Making a bootstrap see the offset charge of a loop of three Josephson junctions

Superconducting islands 1 and 2 and the ground, 0, are joined by the junctions 1–0 (area 2), 1–2 (area 0.5) and 2–0. A junction of the default area, 1, has capacitance C and Josephson energy 1, in units of e²/2C. H = 4(n − g)ᵀc⁻¹(n − g) + V, where c is the capacitance matrix in units of C, nⱼ = −i ∂/∂φⱼ counts Cooper pairs, with no cut-off, the offset charges are g = (0.1, 0.5), and
  V = −2 cos φ₁ − cos φ₂ − 0.5 cos(φ₁ − φ₂).
Bound the ground energy E₀.

Bounds, including those on the charging energy, ε and the shift, are rounded outwards (lower ones down, upper ones up). Gaps and percentages come from the printed numbers.

Here c = [2.5, −0.5; −0.5, 1.5], so the charging energy at g = 0 is (12n₁² + 8n₁n₂ + 20n₂²)/7. With the offsets it is (300n₁² + 200n₁n₂ + 500n₂² − 160n₁ − 520n₂ + 138)/175. With uⱼ = exp(iφⱼ), n − g has the same commutators as n, so squares alone can't prove more than the ground energy at g = 0. But charges are integers, which makes each of these products P nonnegative:
  n₁(n₁ − 1), n₂(n₂ − 1), (n₁ + n₂)(n₁ + n₂ − 1), (n₁ − n₂)(n₁ − n₂ + 1)

Subtracting
  1.7n₂(n₂ − 1)
leaves the charging energy (600n₁² + 400n₁n₂ + 405n₂² − 320n₁ − 445n₂ + 276)/350, which is at least 0.425 for all real n. Its offset can only raise the energy, so E₀ ≥ 0.425 + min ε, where ε is the local energy of any exp F under (120n₁² + 80n₁n₂ + 81n₂²)/70 + V. Take
  F = 0.57 cos φ₁ + 0.52 cos φ₂ + 0.24 cos(φ₁ − φ₂)
  ∂₁F = −0.57 sin φ₁ − 0.24 sin(φ₁ − φ₂)
  ∂₂F = −0.52 sin φ₂ + 0.24 sin(φ₁ − φ₂)
  ε = (−84825 − 191792 cos φ₁ − 97060 cos φ₂ + 48735 cos 2φ₁ + 29640 cos(φ₁ + φ₂) − 44540 cos(φ₁ − φ₂) + 27378 cos 2φ₂ + 27360 cos(2φ₁ − φ₂) + 12792 cos(φ₁ − 2φ₂) + 8712 cos(2φ₁ − 2φ₂))/175000
A sum of squares proves ε ≥ −1.72, so E₀ ≥ −1.295. On the charge states (−1, 1), (0, 0), (0, 1), (1, 0), (1, 1),
  H = [2.16, −0.25, −1, 0, 0; −0.25, 138/175, −0.5, −1, 0; −1, −0.5, 118/175, −0.25, −1; 0, −1, −0.25, 278/175, −0.5; 0, 0, −1, −0.5, 458/175],
and the vector (0.42, 0.79, 1, 0.55, 0.39) gives E₀ ≤ −0.66.

Level L imposes ⟨O†O⟩ ≥ 0 on products of up to L of V's exponentials, or up to L − 1 and one charge, and ⟨O†PO⟩ ≥ 0 on products of up to L − 1. The duals are checked exactly. The gap is the distance to the best upper bound, relative to the shift E₀(g) − E₀(0) ≈ 0.231.

L | free moments | lower bound without P | with P | gap | seconds
1 | 20 | −1.47 | −1.295 | 1.6 | 0.03
2 | 98 | −1.1756 | −0.9440 | 0.12 | 0.6
3 | 248 | −1.1519 | −0.9227 | 0.023 | 7

A trial state with all |nⱼ| ≤ 15 gives E₀ ≤ −0.9173. At g = 0, the last bound without P and a similar trial state put E₀(0) in [−1.1519, −1.1478], so the shift lies in [0.2251, 0.2346]. At level 2 the heaviest term with P is about 1.9 O†PO, with P = n₂(n₂ − 1) and O ≈ 1 − 0.1u₂ − 0.1u₂⁻¹, rounded to tenths and without any smaller terms.

kept at level 2 (selected cases) | lower bound | part of the full gain
no P | −1.1756 | 0%
only ⟨P⟩ ≥ 0 | −1.0528 | 53.0%
only single islands' P | −0.9444 | 99.8%
only P = n₁(n₁ − 1) | −1.1756 | 0%
only P = n₂(n₂ − 1) | −0.9444 | 99.8%
only P = (n₁ + n₂)(n₁ + n₂ − 1) | −1.1540 | 9.3%
everything | −0.9440 | 100%

The last optimum without P has ⟨n⟩ = g, and its least ⟨P⟩ is ⟨n₂(n₂ − 1)⟩ = −0.15, which no integer charge allows.

As the first offset varies:

g₁ | E₀, from level 2 and a trial state
0 | [−0.944, −0.918]
0.2 | [−0.944, −0.913]
0.3 | [−0.936, −0.908]
0.4 | [−0.927, −0.904]